CH₄⁹⁺ as an even chain of five, lowest π state: a two-sided bound from Temple's inequality, with the next level bounded by Sturmians

An electron moves around these fixed nuclei, with positions (x, y, z) in bohr:
  1: charge 6 at (0, 0, −0.023)
  2: charge 1 at (0, 0, 0.477)
  3: charge 1 at (0, 0, 0.977)
  4: charge 1 at (0, 0, 1.477)
  5: charge 1 at (0, 0, 1.977)
E is the lowest level that is odd in x. In atomic units, without the constant repulsion between the nuclei, H = −∇²/2 + V, where V is the sum over the nuclei of −(charge)/(distance from the nucleus). The lowest such state is χ = x times a positive function, as it has no nodes beyond those that its symmetry forces. Since ∇²χ = 0, ∇²(χf) = χΔf, where Δf = ∇²f + 2∇χ·∇f/χ.
A variational calculation with many Gaussians gives E ≈ −7.888 (computed). It guides the search, but the proof does not rely on it. The task is to bound E from both sides, without a basis set. Proved bounds are rounded outwards at each step, and the window comes from the printed bounds.

Let E₁ be the next level among states that are odd in x and even in y, as the lowest one is. On these states (H − E)(H − E₁) ≥ 0, as no level lies between. For a trial state with mean ⟨H⟩ < E₁ and variance σ² = ⟨H²⟩ − ⟨H⟩², that gives
  ⟨H⟩ − σ²/(E₁ − ⟨H⟩) ≤ E ≤ ⟨H⟩ (Temple's inequality).
E₁ may be replaced by a proved lower bound that is still above ⟨H⟩, but not by a variational estimate, which is too high. So first bound E₁ from below.

Let T = (k² − ∇²)/2. By the Birman–Schwinger principle, H has as many levels below −k²/2 as −kT⁻¹V has eigenvalues above k. For one nucleus of charge Z, that operator's eigenvalues are Z/n, and its eigenfunctions are the Sturmians of shell n, which are hydrogen-like orbitals that all have the exponent k. Keep the shells n ≤ N on each nucleus, and raise its other eigenvalues to Z/(N + 1). In the inner product ⟨f|T|g⟩, that gives
  −kT⁻¹V ≤ C + F,
where the number C is the sum of Z/(N + 1) over the nuclei, and F is the sum of Z(1/n − 1/(N + 1)) times the projection on each shell that is kept. F has finite rank, so its eigenvalues are those of a small matrix of the Sturmians' overlaps. These are polynomials times exponentials, such as (1 + kR) exp(−kR) for two 1s Sturmians a distance R apart. If C plus F's second largest eigenvalue on these states is at most k, then E₁ ≥ −k²/2. Here are the smallest such k, rounded up, as shells are added:
  N | size of the matrix | C | k | F's two largest eigenvalues | −k²/2, rounded down
  2 | 5 | 3.333 | 3.68 | 1.092, 0.341 | −6.8
  3 | 15 | 2.500 | 3.35 | 1.739, 0.840 | −5.7
At k = 3.35, the condition was verified in interval arithmetic, which proves E₁ ≥ −5.7.

Terms that are alike share a coefficient, and are written as sums:
  Σ is over all the nuclei
  Σ_A is over nucleus 1
  Σ_B is over nucleus 2
  Σ_C is over nucleus 3
  Σ_F is over nucleus 5
  Σ_K is over the pair (1, 2), 0.50 apart
  Σ_L is over the pair (2, 3), 0.50 apart
  Σ_M is over the pair (3, 4), 0.50 apart
  Σ_N is over the pair (4, 5), 0.50 apart
Inside a sum, a is the electron's distance from the first nucleus and b from the second. So |∇a| = 1 and Δa = 4/a, and c = ∇a·∇b is the cosine of the angle between the directions to the two nuclei. Also r² = x² + y² + z².

Now take ψ = χP, with P a combination of Slater-like functions, so that Hψ = χ(VP − ΔP/2). The variance is the mean square of Hψ/ψ − ⟨H⟩, the deviation of the local energy. The tables of regions show where that is large, but do not steer the search. Each round scans a fixed list of functions, with exponents and constants sized from the variational calculation, skipping any that are nearly combinations of those in use. Of the candidates that do not raise ⟨H⟩ too far, it keeps the one that gives the least σ². The others shown are sampled afterwards, favouring a low σ² or ⟨H⟩ but leaving out near-ties with the one kept. These rounds are only computed, and the last state is then treated rigorously.

Using the computed E, draw an exponent at random near 0.9√(−2E), and round it. Start with equal orbitals on all the nuclei, P = Σ(exp(−3.5a)).
Then ⟨H⟩ ≈ −5.846 and σ² ≈ 12. Temple's correction is about 12/0.15 ≈ 80.

Round 1. The variance comes from these regions:
  region | probability | share of σ² | mean deviation there
  within 0.2 of nucleus 1 | under 0.5% | 1% | −6
  within 0.2 of nucleus 2 | under 0.5% | 4% | 11
  within 0.2 of nucleus 3 | under 0.5% | 7% | 15
  within 0.2 of nucleus 4 | under 0.5% | 8% | 17
  within 0.2 of nucleus 5 | under 0.5% | 10% | 24
  in between | 84% | 67% | 0.1
  over 1 from every nucleus | 16% | 3% | −1.4
Some of the candidates have these Laplacians:
  f = Σ_C(exp(−3.5a)/(2 + a)), Δf = Σ_C((−14/(a(2 + a)) + 12.25/(2 + a) − 4/(a(2 + a)²) + 7/(2 + a)² + 2/(2 + a)³) exp(−3.5a)).
  f = Σ_C(a exp(−10a)), Δf = Σ_C((4/a − 60 + 100a) exp(−10a)).
  f = Σ_K((a + b)² exp(−1.75a − 1.75b)), Δf = Σ_K((8(a + b)/a − 7(a + b)²/a + 8(a + b)/b − 7(a + b)²/b + 4(1 + c) − 14(1 + c)(a + b) + 6.125(1 + c)(a + b)²) exp(−1.75a − 1.75b)).
  f = Σ_L((a + b)² exp(−1.75a − 1.75b)), Δf = Σ_L((8(a + b)/a − 7(a + b)²/a + 8(a + b)/b − 7(a + b)²/b + 4(1 + c) − 14(1 + c)(a + b) + 6.125(1 + c)(a + b)²) exp(−1.75a − 1.75b)).
  f = Σ_A(exp(−3.5a)), Δf = Σ_A((12.25 − 14/a) exp(−3.5a)).
  f = Σ_F(exp(−3.5a)/(2 + a)), Δf = Σ_F((−14/(a(2 + a)) + 12.25/(2 + a) − 4/(a(2 + a)²) + 7/(2 + a)² + 2/(2 + a)³) exp(−3.5a)).
With the coefficients that minimize σ² for each of the 90 candidates, the results include:
  function | its coefficient | ⟨H⟩ | σ²
  Σ_C(exp(−3.5a)/(2 + a)) | no gain (meaning under about 1%)
  Σ_C(a exp(−10a)) | −6.1 | −5.90 | 11.4
  Σ_K((a + b)² exp(−1.75a − 1.75b)) | 5.1 | −6.50 | 3.85
  Σ_L((a + b)² exp(−1.75a − 1.75b)) | 4.4 | −6.27 | 3.10
  Σ_A(exp(−3.5a)) | 34 | −7.75 | 1.05
  Σ_F(exp(−3.5a)/(2 + a)) | −1.8 | −6.38 | 9.42
Keep Σ_A(exp(−3.5a)). Rounded, P = Σ(exp(−3.5a)) + 30 Σ_A(exp(−3.5a)).
Then ⟨H⟩ ≈ −7.75 and σ² ≈ 1.0. Temple's correction is about 1.0/2.1 ≈ 0.48.

Round 2. The variance comes from these regions:
  region | probability | share of σ² | mean deviation there
  within 0.2 of nucleus 1 | 1% | 23% | 3.7
  within 0.2 of nucleus 2 | under 0.5% | 2% | −3.3
  within 0.2 of nucleus 4 | under 0.5% | 1% | 15
  within 0.2 of nucleus 5 | under 0.5% | 2% | 24
  over 1 from every nucleus | 15% | 2% | 0.12
  elsewhere | 84% | 70% | −0.1
Some of the candidates have these Laplacians:
  f = Σ_B(exp(−3.5a)), Δf = Σ_B((12.25 − 14/a) exp(−3.5a)).
  f = z exp(−3.5√(0.5 + r²))/(0.5 + r²), Δf = (−24.5z/((0.5 + r²)√(0.5 + r²)) − 14z/(0.5 + r²)² + 12.25r²z/(0.5 + r²)² + 17.5r²z/((0.5 + r²)²√(0.5 + r²)) + 8r²z/(0.5 + r²)³) exp(−3.5√(0.5 + r²)).
  f = Σ_N(ab exp(−3a − 3b)), Δf = Σ_N((4a/b + 4b/a − 6a(3 + c) − 6b(3 + c) + 2c + 18ab(1 + c)) exp(−3a − 3b)).
  f = Σ_B(exp(−10a)), Δf = Σ_B((100 − 40/a) exp(−10a)).
  f = Σ_K((a² − b²) exp(−6a)), Δf = Σ_K((−48a + 24b²/a + 36a² − 36b² + 24bc) exp(−6a)).
With the coefficients that minimize σ² for each of the 89 candidates, the results include:
  function | its coefficient | ⟨H⟩ | σ²
  Σ_B(exp(−3.5a)) | 15 | −7.830 | 0.554
  z exp(−3.5√(0.5 + r²))/(0.5 + r²) | 47 | −7.847 | 0.646
  Σ_N(ab exp(−3a − 3b)) | −15 | −7.762 | 1.02
  Σ_B(exp(−10a)) | 0.93 | −7.751 | 1.03
  Σ_K((a² − b²) exp(−6a)) | 30 | −7.797 | 0.567
Keep Σ_B(exp(−3.5a)). Rounded, P = Σ(exp(−3.5a)) + 90 Σ_A(exp(−3.5a)) + 15 Σ_B(exp(−3.5a)).
Then ⟨H⟩ ≈ −7.83 and σ² ≈ 0.56. Temple's correction is about 0.56/2.1 ≈ 0.27.

Round 3. The variance comes from these regions:
  region | probability | share of σ² | mean deviation there
  within 0.2 of nucleus 1 | 1% | 21% | 2.6
  within 0.2 of nucleus 2 | under 0.5% | 21% | 5
  over 1 from every nucleus | 15% | 4% | 0.16
  elsewhere | 84% | 54% | −0.1
Some of the candidates have these Laplacians:
  f = Σ_B(exp(−3.5a)/(0.5 + a)), Δf = Σ_B((−14/(a(0.5 + a)) + 12.25/(0.5 + a) − 4/(a(0.5 + a)²) + 7/(0.5 + a)² + 2/(0.5 + a)³) exp(−3.5a)).
  f = Σ_B(exp(−3.5a)/(2 + a)), Δf = Σ_B((−14/(a(2 + a)) + 12.25/(2 + a) − 4/(a(2 + a)²) + 7/(2 + a)² + 2/(2 + a)³) exp(−3.5a)).
  f = Σ_M((a + b) exp(−1.75a − 1.75b)), Δf = Σ_M((4/a − 7(a + b)/a + 4/b − 7(a + b)/b − 7(1 + c) + 6.125(1 + c)(a + b)) exp(−1.75a − 1.75b)).
  f = Σ_M((a − b)² exp(−1.75a − 1.75b)), Δf = Σ_M((8(a − b)/a − 7(a − b)²/a − 8(a − b)/b − 7(a − b)²/b + 4(1 − c) + 6.125(1 + c)(a − b)²) exp(−1.75a − 1.75b)).
With the coefficients that minimize σ² for each of the 88 candidates, the results include:
  function | its coefficient | ⟨H⟩ | σ²
  Σ_B(exp(−3.5a)/(0.5 + a)) | −25 | −7.872 | 0.223
  Σ_B(exp(−3.5a)/(2 + a)) | −270 | −7.867 | 0.209
  Σ_M((a + b) exp(−1.75a − 1.75b)) | 14 | −7.840 | 0.528
  Σ_M((a − b)² exp(−1.75a − 1.75b)) | no gain
Keep Σ_B(exp(−3.5a)/(2 + a)). Rounded, P = Σ(exp(−3.5a)) + 130 Σ_A(exp(−3.5a)) + 153 Σ_B(exp(−3.5a)) − 270 Σ_B(exp(−3.5a)/(2 + a)).
Then ⟨H⟩ ≈ −7.866 and σ² ≈ 0.21. Temple's correction is about 0.21/2.2 ≈ 0.095.

Round 4. The variance comes from these regions:
  region | probability | share of σ² | mean deviation there
  within 0.2 of nucleus 1 | 1% | 15% | 1.3
  within 0.2 of nucleus 2 | under 0.5% | 2% | −0.8
  within 0.2 of nucleus 3 | under 0.5% | 1% | −2.3
  over 1 from every nucleus | 17% | 13% | 0.37
  elsewhere | 82% | 69% | −0.09
Some of the candidates have these Laplacians:
  f = Σ_K(exp(−1.75a − 3.5b)), Δf = Σ_K((−7/a − 14/b + 3.0625(5 + 4c)) exp(−1.75a − 3.5b)).
  f = Σ_K(a exp(−3.5b)), Δf = Σ_K((4/a − 14a/b + 12.25a − 7c) exp(−3.5b)).
  f = Σ_K(b² exp(−3.5a)), Δf = Σ_K((10 − 14b²/a + 12.25b² − 14bc) exp(−3.5a)).
  f = r² exp(−3.5√(1 + r²)), Δf = (10 + 12.25r⁴/(1 + r²) + 3.5r⁴/((1 + r²)√(1 + r²)) − 31.5r²/√(1 + r²)) exp(−3.5√(1 + r²)).
With the coefficients that minimize σ² for each of the 87 candidates, the results include:
  function | its coefficient | ⟨H⟩ | σ²
  Σ_K(exp(−1.75a − 3.5b)) | 47 | −7.875 | 0.119
  Σ_F(exp(−3.5a)/(2 + a)) | −2.0 | −7.867 | 0.206
  Σ_K(a exp(−3.5b)) | −26 | −7.879 | 0.102
  Σ_K(b² exp(−3.5a)) | −16 | −7.882 | 0.130
  Σ_C(a exp(−10a)) | 22 | −7.867 | 0.207
  r² exp(−3.5√(1 + r²)) | −39 | −7.877 | 0.179
Keep Σ_K(a exp(−3.5b)). Rounded, P = Σ(exp(−3.5a)) + 83 Σ_A(exp(−3.5a)) + 160 Σ_B(exp(−3.5a)) − 265 Σ_B(exp(−3.5a)/(2 + a)) − 26 Σ_K(a exp(−3.5b)).
Then ⟨H⟩ ≈ −7.879 and σ² ≈ 0.11. Temple's correction is about 0.11/2.2 ≈ 0.050.

Round 5. The variance comes from these regions:
  region | probability | share of σ² | mean deviation there
  within 0.2 of nucleus 1 | 1% | 8% | 0.4
  within 0.2 of nucleus 2 | under 0.5% | 7% | 0.5
  within 0.2 of nucleus 3 | under 0.5% | 1% | −2.4
  within 0.2 of nucleus 5 | under 0.5% | 1% | 17
  over 1 from every nucleus | 15% | 11% | 0.20
  elsewhere | 84% | 72% | −0.04
Some of the candidates have these Laplacians:
  f = Σ_M(exp(−3.5b)/(2 + a)), Δf = Σ_M((−14/(b(2 + a)) + 12.25/(2 + a) − 4/(a(2 + a)²) + 7c/(2 + a)² + 2/(2 + a)³) exp(−3.5b)).
  f = Σ_L((a² − b²) exp(−6a)), Δf = Σ_L((−48a + 24b²/a + 36a² − 36b² + 24bc) exp(−6a)).
With the coefficients that minimize σ² for each of the 86 candidates, the results include:
  function | its coefficient | ⟨H⟩ | σ²
  Σ_M(exp(−3.5b)/(2 + a)) | no gain
  z exp(−3.5√(0.5 + r²))/(0.5 + r²) | 35 | −7.8828 | 0.0835
  Σ_K((a² − b²) exp(−6a)) | 29 | −7.8761 | 0.0715
  Σ_K(b² exp(−3.5a)) | −7.8 | −7.8853 | 0.0732
  Σ_L((a² − b²) exp(−6a)) | no gain
Keep Σ_K((a² − b²) exp(−6a)). Rounded, P = Σ(exp(−3.5a)) + 94 Σ_A(exp(−3.5a)) + 134 Σ_B(exp(−3.5a)) − 223 Σ_B(exp(−3.5a)/(2 + a)) − 20 Σ_K(a exp(−3.5b)) + 30 Σ_K((a² − b²) exp(−6a)).
Then ⟨H⟩ ≈ −7.876 and σ² ≈ 0.073. Temple's correction is about 0.073/2.2 ≈ 0.033.

Round 6. The variance comes from these regions:
  region | probability | share of σ² | mean deviation there
  within 0.2 of nucleus 1 | 1% | 2% | within ±0.005
  within 0.2 of nucleus 2 | under 0.5% | 7% | −0.1
  within 0.2 of nucleus 3 | under 0.5% | 2% | −2.5
  within 0.2 of nucleus 5 | under 0.5% | 1% | 17
  over 1 from every nucleus | 16% | 24% | 0.24
  elsewhere | 83% | 64% | −0.04
Some of the candidates have these Laplacians:
  f = Σ_N(exp(−0.7a − 2.8b)), Δf = Σ_N((−2.8/a − 11.2/b + 0.49(17 + 8c)) exp(−0.7a − 2.8b)).
  f = Σ_M(ab exp(−3a − 3b)), Δf = Σ_M((4a/b + 4b/a − 6a(3 + c) − 6b(3 + c) + 2c + 18ab(1 + c)) exp(−3a − 3b)).
With the coefficients that minimize σ² for each of the 85 candidates, the results include:
  function | its coefficient | ⟨H⟩ | σ²
  r² exp(−3.5√(1 + r²)) | −23 | −7.8807 | 0.0553
  Σ_N(exp(−0.7a − 2.8b)) | −1.4 | −7.8779 | 0.0609
  Σ_K(b² exp(−3.5a)) | −10 | −7.8864 | 0.0303
  Σ_M(ab exp(−3a − 3b)) | 29 | −7.8773 | 0.0680
Keep Σ_K(b² exp(−3.5a)). Rounded, P = Σ(exp(−3.5a)) + 110 Σ_A(exp(−3.5a)) + 130 Σ_B(exp(−3.5a)) − 221 Σ_B(exp(−3.5a)/(2 + a)) − 10 Σ_K(a exp(−3.5b)) + 36 Σ_K((a² − b²) exp(−6a)) − 10 Σ_K(b² exp(−3.5a)).
Then ⟨H⟩ ≈ −7.886 and σ² ≈ 0.031. Temple's correction is about 0.031/2.2 ≈ 0.014.
One more round still finds a gain, but only six rounds were planned, so stop here.

For the last state kept, integration with interval arithmetic on boxes, with separate bounds at the nuclei and far away, gives −7.8870 ≤ ⟨H⟩ ≤ −7.8854 and σ² ≤ 0.0313. Temple's correction is at most 0.0313/2.18 ≤ 0.0144, which proves −7.9014 ≤ E ≤ −7.8854, a window of 0.016.